A moment bootstrap for the extended Hubbard model on the honeycomb lattice at n = 1

Spin-½ electrons move on an infinite two-dimensional lattice with sites A and B in each cell. Each cell's bonds, with the far end's cell offset in brackets, are A–B, B–A(1,0), B–A(0,1). Each site has three bonds.

  H = Σ_bonds [−t T_ij + V q_i q_j] + Σ_sites (U/2) q_i²,

with T_ij = Σ_σ (c†_iσ c_jσ + h.c.) and q_i = n_i − 1. Here t = 1, V = 3 and U = 2. There is n = 1 electron per site, and e is the ground-state energy per site. Which families of operators raise the lower bound on e most?

Bounds on e are rounded outwards (lower ones down, upper ones up), and a tiny safety margin can shift even round values. Gaps and percentages come from the rounded bounds.

For any operators O_a, the matrix ⟨O_a† O_b⟩ is positive semidefinite. The expectation values (moments) of a ground state averaged over the symmetries of H, particle–hole included, obey this. So the least energy of all symmetric moments that do, and that have the given density, is a lower bound, which a sum of squares certifies. Sites are named by position, so B10 is site B of cell (1,0). The equation of motion
  [c↑(A11), H] = −[c↑(B01) + c↑(B10) + c↑(B11)] + 2(n↓(A11) − ½) c↑(A11) + 3 [q(B01) + q(B10) + q(B11)] c↑(A11)
suggests which O to try.

Positive density matrices on single bonds, kept throughout, give e ≥ −5.22312. At that optimum the amplitudes g = ⟨c†_i↑ c_j↑⟩ around a site have Σg² = 3 × 0.432² ≈ 0.560, above Pauli's limit ⟨n↑⟩(1 − ⟨n↑⟩) = 0.500 × 0.500 ≈ 0.250. Operators are taken from windows: those of radius 0 to 3, counted in bonds, around the sites A00 B00 A01 hold 3, 8, 17 and 28 sites. Taking as O every c_i and c†_i in the largest window gives −4.82288. That optimum has Σg² = 3 × 0.2647² ≈ 0.210. The site is empty, spin up, spin down or doubly occupied with probabilities 0.462, 0.038, 0.038 and 0.462, for which Cauchy–Schwarz allows 0.038(√0.462 + √0.462)² ≈ 0.070, so no state has these moments. Adding b_iσ = (2n_i,−σ − 1)c_iσ gives −4.16579. With windows of radius 0, 1, 2 and 3 this bound is −4.50001, −4.17474, −4.16702 and −4.16579.

Upper bounds come from trial states. Uncorrelated sites, filled at random so as to minimize just the on-site terms, have energy 0. A Hartree–Fock state (densities that differ by up to 1.93 on equivalent sites) gives e ≤ −3.72747. Separate strips holding 11/12 of the bonds, in matrix-product states of bond dimension 50, give e ≤ −3.70255. A gap is the distance from a lower bound to −3.72747, relative to the energy 3.72747 gained over the uncorrelated sites.

Each round now tries every remaining family and keeps the best. One-site operators fill the window of radius 3, and the others that of radius 2, which has 19 bonds. Here a pair i, j is a bond; a triple i, j, k is any three connected sites; l is two bonds from i; S is the spin. Adjoints and all spin components are included. The 4-site ρ is the density matrix of the sites A00 B00 A01 A10. A ground state also has ⟨[H, O]⟩ = 0, which is tried for number-conserving O of low degree whose equation needs no new moments. Trials above a size limit were skipped. Each entry is the rise of the rounded lower bound, in percent of the distance 0.43832 from −4.16579 to the upper bound, and 0 stands for anything under 0.05.
family | new moments at first | round 1 | round 2 | round 3 | round 4 | round 5
{n_i, n_i², S_i, c†_i c_j} | 125 | 70.5 | 2.9 | kept | kept | kept
{c_i c_i, c_i c_j} | 45 | 0 | 0 | 0 | 0 | 0
q_i c_j | 62 | 82.3 | 0.8 | 0.3 | 0.1 | 0.5
S_i c_j | 84 | 20.1 | 0.3 | 0 | 0 | 0.1
c†_i c_j c_j | 62 | 11.0 | 0 | 0.2 | 0.1 | 0.2
S_i b_j | 84 | 20.1 | 0 | 0 | 0.1 | 0
q_i b_j | 62 | 58.2 | 0 | 0 | 0.2 | 0.1
c†_i c_j c_k | 716 | 4.3 | 0 | 0 | not tried | not tried
q_i q_j c_k | 267 | 0 | 0.5 | 0 | 0.2 | kept
c†_i c_l | 158 | 0 | 0 | 0.3 | 0.2 | 0.1
q_i c_l | 128 | 2.5 | 2.3 | 0.6 | kept | kept
S_i S_l | 115 | 0 | 0 | 0 | 0 | 0
4-site ρ | 105 | 94.5 | kept | kept | kept | kept
⟨[H, O]⟩ = 0 | 0 | no equations | 0 | 0 | 0 | 0
Once 4-site ρ is in, the gain from q_i q_j c_k grows from 0% to 0.5%. Most of what q_i c_j offered in round 1 is also supplied by 4-site ρ. Most of what {n_i, n_i², S_i, c†_i c_j} offered in round 1 is also supplied by 4-site ρ.

In the ladder each row adds to those above it. The last columns are some uncertified means at one optimum. Sums and limits use their unrounded values.
added | moments | largest matrix | seconds for this solve alone | lower bound | gap | q_i² | T_ij | q_i q_j | S_i·S_j | Σg² | its Cauchy–Schwarz limit
bonds only | 7 | 4 | <0.1 | −5.22312 | 40% | 0.752 | 1.728 | −0.752 | −0.186 | 0.560 | 0.187
c_i | 16 | 28 | <0.1 | −4.82288 | 29% | 0.924 | 1.059 | −0.924 | −0.057 | 0.210 | 0.070
b_i | 37 | 56 | <0.1 | −4.16579 | 12% | 0.875 | 0.735 | −0.875 | −0.059 | 0.101 | 0.109
4-site ρ | 142 | 56 | 0.1 | −3.75165 | 0.65% | 0.955 | 0.359 | −0.926 | −0.012 | 0.024 | 0.043
{n_i, n_i², S_i, c†_i c_j} | 260 | 95 | 0.4 | −3.73913 | 0.31% | 0.962 | 0.324 | −0.937 | −0.010 | 0.020 | 0.036
q_i c_l | 383 | 118 | 0.7 | −3.73652 | 0.24% | 0.963 | 0.317 | −0.939 | −0.009 | 0.019 | 0.035
q_i q_j c_k | 795 | 205 | 3 | −3.73564 | 0.22% | 0.963 | 0.316 | −0.939 | −0.009 | 0.019 | 0.035
q_i c_j | 956 | 243 | 5 | −3.73342 | 0.16% | 0.964 | 0.313 | −0.940 | −0.009 | 0.018 | 0.035
A spin with three neighbours has Σ_j S_i·S_j ≥ −1.25. In the row 'b_i', a site holds a spin with probability 0.124, which allows −0.155, yet the sum is −0.176. The later rows respect this to 0.01.

From the bound −3.73342 after round 5, leaving out 4-site ρ costs 0.02572; c_i costs 0.00430; q_i q_j c_k costs 0.00283; q_i c_j costs 0.00222; q_i c_l costs 0.00208; {n_i, n_i², S_i, c†_i c_j} costs 0.00077; b_i costs 0.00056.

The gap 0.00595 of the best bound splits among the terms of H by the difference of their uncertified means:
term | coefficient per site | mean in the bound | in the best trial state | part of the gap
q_i² | 1 | 0.96378 | 0.96611 | 0.00233
T_ij | −1.5 | 0.31296 | 0.29891 | 0.02108
q_i q_j | 4.5 | −0.93950 | −0.94338 | −0.01746

Result: −3.73342 ≤ e ≤ −3.72747, a gap of 0.16%.